Inner projections for two particles in a three-dimensional trap, with inverse-quartic repulsion

Two particles in ℝ³ have H = ½(p₁² + p₂² + r₁² + r₂²) + V in oscillator units, with V = 3/r⁴ at distance r. E is the lowest level with relative angular momentum 0 (as for bosons) and an unexcited centre of mass.

Bounds are rounded outwards (lower ones down, upper ones up). Gaps come from the printed numbers.

Write the state as f(r) times the free exp(−r²/4). On f, H = 3 + K + V, and means ⟨…⟩ have the weight r² exp(−r²/2). Here Krᵏ = k rᵏ − k(k + 1) rᵏ⁻², so Kr = −2/r + r and Kr² = −6 + 2r². Its levels are 0, 2, 4, … ⟨Krᵏ⟩ = 0 and ⟨r⟩ = μ = 2√(2/π) ≈ 1.595769 give ⟨r⁻¹⟩ = (1/2)μ, ⟨r²⟩ = 3, ⟨r³⟩ = 4μ, ⟨r⁴⟩ = 15, ⟨r⁵⟩ = 24μ, ⟨r⁶⟩ = 105, ⟨r⁷⟩ = 192μ and ⟨r⁸⟩ = 945.

Schwarz's inequality gives V ≥ |g⟩⟨g|/⟨g²/V⟩ for any g. Choosing g = (K − ε)f makes this weaker repulsion solvable: it lifts as many of K's levels above ε as the quadratic form G = ⟨fg⟩ + ⟨g²/V⟩ has negative directions. Try f = 1, with Kf = 0 and 1/V = r⁴/3:
⟨r⁴f²⟩ = ⟨r⁴⟩ = 15.
So G = 5ε² − ε, negative from 0 to 0.200. Hence E − 3 ≥ 0.200.

At ε = 0.858, one level must be lifted:
f = 1 − 2.4r + 0.096r²
g = 4.8/r − 1.434 − 0.3408r + 0.109632r²
⟨fg⟩ ≈ ⟨4.8/r − 12.954 + 3.5616r + 0.789888r² − 0.2958336r³ + 0.01052467r⁴⟩ ≈ −2.80146
⟨g²/V⟩ ≈ ⟨7.68r² − 4.5888r³ − 0.405108r⁴ + 0.6766272r⁵ − 0.06609331r⁶ − 0.02490839r⁷ + 0.004006392r⁸⟩ ≈ 2.80112.
G ≈ −0.00034 < 0, so E − 3 ≥ 0.858. Bazley's projection on 1, 2, 4, 8 and 16 of K's eigenfunctions gives 0.200, 0.416, 0.704, 0.851 and 0.8748.

Building f from the first n of 1, r, r², …, with Rayleigh–Ritz in r, r², r³, …, encloses E − 3. Gaps are relative to V's shift of this level, about 0.877.
n | lower | upper | gap | time
2 | 0.80 | 0.98 | 21% | 10 ms
3 | 0.858 | 0.898 | 4.6% | 10 ms
4 | 0.858 | 0.885 | 3.1% | 10 ms
6 | 0.867 | 0.883 | 1.8% | 20 ms
8 | 0.8752 | 0.8782 | 0.34% | 30 ms
12 | 0.87634 | 0.87692 | 0.066% | 50 ms
16 | 0.876649 | 0.876729 | 0.0091% | 0.097 s
24 | 0.8766854 | 0.8766929 | 0.00086% | 0.22 s
So 3.8766854 ≤ E ≤ 3.8766929.